Building the Kantorovich potential of five electrons on 12 sites of a face-centred cubic lattice

A finite lattice model has five electrons, at most one per site. With coordinates in units of 1/√2, the sites are A (1,0,0), B (0,1,0), C (1,1,1), D (3,1,1), E (2,2,1), F (1,3,1), G (2,1,2), H (1,2,2), J (3,2,2), K (2,3,2), L (2,3,4), M (2,2,5). The Coulomb pair energy 100/r is rounded to w = 100, 71, 58, 50, 45, 41, 38, 35, 33, 29, 28, 26 at squared distances r² = 1, 2, 3, 4, 5, 6, 7, 8, 9, 12, 13, 15. The mean occupations are ρ = A 0.2, B 0.3, C 0.3, D 0.3, E 0.35, F 0.5, G 0.35, H 0.45, J 0.4, K 0.5, L 0.7, M 0.65. A plan is a mixture of configurations (lists of occupied sites) with these means, and V is the least mean repulsion of any plan. No quantum state with these occupations has less.

The pair energies are
    B   C  D   E   F   G   H   J   K  L   M
A 100 100 58  58  45  58  50  41  38 28  26
B     100 45  58  58  50  58  38  41 29  26
C         71 100  71 100 100  58  58 38  33
D            100  50 100  58 100  58 38  33
E                100 100 100 100 100 45  35
F                     58 100  58 100 45  33
G                        100 100  71 50  45
H                             71 100 58  45
J                                100 58  45
K                                    71  45
L                                       100

Given any potential u on the sites, call a configuration's repulsion minus its sum of u its net energy. If c is the lowest of the 792 net energies, averaging gives V ≥ c + Σ u_i ρ_i. Start from the Hartree potential Σ_{j≠i} w_ij ρ_j, rounded: u = A 235, B 229, C 322, D 285, E 363, F 289, G 335, H 343, J 318, K 329, L 243, M 208. The lowest is AEHJM, with c = 571 − 235 − 363 − 343 − 318 − 208 = −896, so V ≥ −896 + 1437.95 = 541.95.

If every lowest configuration has at most k electrons in a set S, but ρ(S) > k, raising u on S by δ gains δ(ρ(S) − k), until a fuller configuration ties. Each step scans many sets for an S with a large gain. It lists the configurations that are lowest, then one that ties with them soonest and its present net energy.
1. S = LM has ρ = 1.35 but gets 1 from AEHJM. AEHLM has 2 there, at 545 − 235 − 363 − 343 − 243 − 208 = −847, so δ = 49. Now u = (235, 229, 322, 285, 363, 289, 335, 343, 318, 329, 292, 257), c = −945, V ≥ 559.1.
2. S = FGH has ρ = 1.3 but gets 1 from AEHJM, AEHLM. AFGJL has 2 there, at 541 − 235 − 289 − 335 − 318 − 292 = −928, so δ = 17. Now u = (235, 229, 322, 285, 363, 306, 352, 360, 318, 329, 292, 257), c = −962, V ≥ 564.2.
3. S = BCDFHKL has ρ = 3.05 but gets at most 2 from AEHJM, AEHLM, AFGJL, AFHJM. AFHJL has 3 there, at 554 − 235 − 306 − 360 − 318 − 292 = −957, so δ = 5. Now u = (235, 234, 327, 290, 363, 311, 352, 365, 318, 334, 297, 257), c = −972, V ≥ 569.45.
4. S = KL has ρ = 1.2 but gets at most 1 from AEHLM, AFGJL, AFHJL, AFHJM, CDHKM. AFGKL has 2 there, at 564 − 235 − 311 − 352 − 334 − 297 = −965, so δ = 7. Now u = (235, 234, 327, 290, 363, 311, 352, 365, 318, 341, 304, 257), c = −979, V ≥ 570.85.
5. S = DEFGHJKLM has ρ = 4.2 but gets 4 from AEHLM, AFGJL, AFGKL, AFHJL, BEGKL, CDHKM. EFGLM has 5 there, at 611 − 363 − 311 − 352 − 304 − 257 = −976, so δ = 3. Now u = (235, 234, 327, 293, 366, 314, 355, 368, 321, 344, 307, 260), c = −991, V ≥ 571.45.
6. S = BJM has ρ = 1.35 but gets at most 1 from AEHLM, AFGJL, AFGKL, AFHJL, BEGKL, CDHKM, EFGLM. BDHKM has 2 there, at 509 − 234 − 293 − 368 − 344 − 260 = −990, so δ = 1. Now u = (235, 235, 327, 293, 366, 314, 355, 368, 322, 344, 307, 261), c = −992, V ≥ 571.8.
7. S = GHJKLM has ρ = 3.05 but gets 3 from AEHLM, AFGJL, AFHJL, BDHKM, BEGKL, CDHKM, CFJLM, EFGLM. AGHKL has 4 there, at 624 − 235 − 355 − 368 − 344 − 307 = −985, so δ = 7. Now u = (235, 235, 327, 293, 366, 314, 362, 375, 329, 351, 314, 268), c = −1013, V ≥ 572.15.
8. S = DEFJK has ρ = 2.05 but gets at most 2 from AEHLM, AFGJL, AFHJL, AGHKL, AGHKM, BDHKM, BEGKL, CDHKM, CFJLM, EFGLM. CDFKM has 3 there, at 552 − 327 − 293 − 314 − 351 − 268 = −1001, so δ = 12. Now u = (235, 235, 327, 305, 378, 326, 362, 375, 341, 363, 314, 268), c = −1037, V ≥ 572.75.
9. S = GHJKLM has ρ = 3.05 but gets at most 3 from AFGJL, AFHJL, BDHKM, BEGKL, CDFKM, CDHKM, CFJLM, EFGLM. AGHKL has 4 there, at 624 − 235 − 362 − 375 − 363 − 314 = −1025, so δ = 12. Now u = (235, 235, 327, 305, 378, 326, 374, 387, 353, 375, 326, 280), c = −1073, V ≥ 573.35.
10. S = DEFJK has ρ = 2.05 but gets at most 2 from AFGJL, AFHJL, AGHKL, AGHKM, BDHKM, BEGKL, CDHKM, CFJLM, EFGLM. DFGKM has 3 there, at 593 − 305 − 326 − 374 − 375 − 280 = −1067, so δ = 6. Now u = (235, 235, 327, 311, 384, 332, 374, 387, 359, 381, 326, 280), c = −1085, V ≥ 573.65.
11. S = AEJKM has ρ = 2.1 but gets 2 from AFGJL, AFHJL, BDHKM, BEGKL, CDHKM, CFJLM, DFGKM, EFGLM. ADHKM has 3 there, at 511 − 235 − 311 − 387 − 381 − 280 = −1083, so δ = 2. Now u = (237, 235, 327, 311, 386, 332, 374, 387, 361, 383, 326, 282), c = −1089, V ≥ 573.85.
12. S = DEJ has ρ = 1.05 but gets at most 1 from ADHKM, AFGJL, AFGKM, AFHJL, AHJKM, BDHKM, BEGKL, BEGKM, CDHKM, CFJLM, DFGKM, EFGLM, EGKLM. AEHJL has 2 there, at 609 − 237 − 386 − 387 − 361 − 326 = −1088, so δ = 1. Now u = (237, 235, 327, 312, 387, 332, 374, 387, 362, 383, 326, 282), c = −1090, V ≥ 573.9.

The lowest configurations can now be mixed into ρ, and such a plan attains the bound:
probability | configuration | repulsion | sum of u
0.2 | CFJLM | 71 + 58 + 38 + 33 + 58 + 45 + 33 + 58 + 45 + 100 = 539 | 1629
0.15 | AFHJL | 45 + 50 + 41 + 28 + 100 + 58 + 45 + 71 + 58 + 58 = 554 | 1644
0.15 | BDHKM | 45 + 58 + 41 + 26 + 58 + 58 + 33 + 100 + 45 + 45 = 509 | 1599
0.15 | BEGKL | 58 + 50 + 41 + 29 + 100 + 100 + 45 + 71 + 50 + 71 = 615 | 1705
0.1 | CDHKM | 71 + 100 + 58 + 33 + 58 + 58 + 33 + 100 + 45 + 45 = 601 | 1691
0.1 | EFGLM | 100 + 100 + 45 + 35 + 58 + 45 + 33 + 50 + 45 + 100 = 611 | 1701
0.05 | AEHJL | 58 + 50 + 41 + 28 + 100 + 100 + 45 + 71 + 58 + 58 = 609 | 1699
0.05 | DFGKM | 50 + 100 + 58 + 33 + 58 + 100 + 33 + 71 + 45 + 45 = 593 | 1683
0.05 | EGKLM | 100 + 100 + 45 + 35 + 71 + 50 + 45 + 71 + 45 + 100 = 662 | 1752
Hence V = 0.2·539 + 0.15·554 + 0.15·509 + 0.15·615 + 0.1·601 + 0.1·611 + 0.05·609 + 0.05·593 + 0.05·662 = 573.9, which is 144.93 below the mean field, Σ_{i<j} w_ij ρ_i ρ_j ≈ 718.83. Relative to that 144.93, the gap was 22% initially, 3.1% after step 3, 1.4% after step 6, 0.38% after step 9 and 0.034% after step 11.

Other starting points would have given:
trial potential | u, rounded | lowest | V ≥ | gap
zero | 0, 0, 0, 0, 0, 0, 0, 0, 0, 0, 0, 0 | ADFLM | 456 | 81%
the Fermi–Amaldi potential, 4/5 of Σ_{j≠i} w_ij ρ_j | 188, 183, 258, 228, 291, 231, 268, 274, 254, 263, 194, 166 | ADHKM | 541.55 | 22%
the potential of ρ less the one unit of charge nearest the site (its own first) | 163, 168, 252, 215, 298, 239, 270, 288, 258, 279, 213, 173 | BEGKM | 558.25 | 11%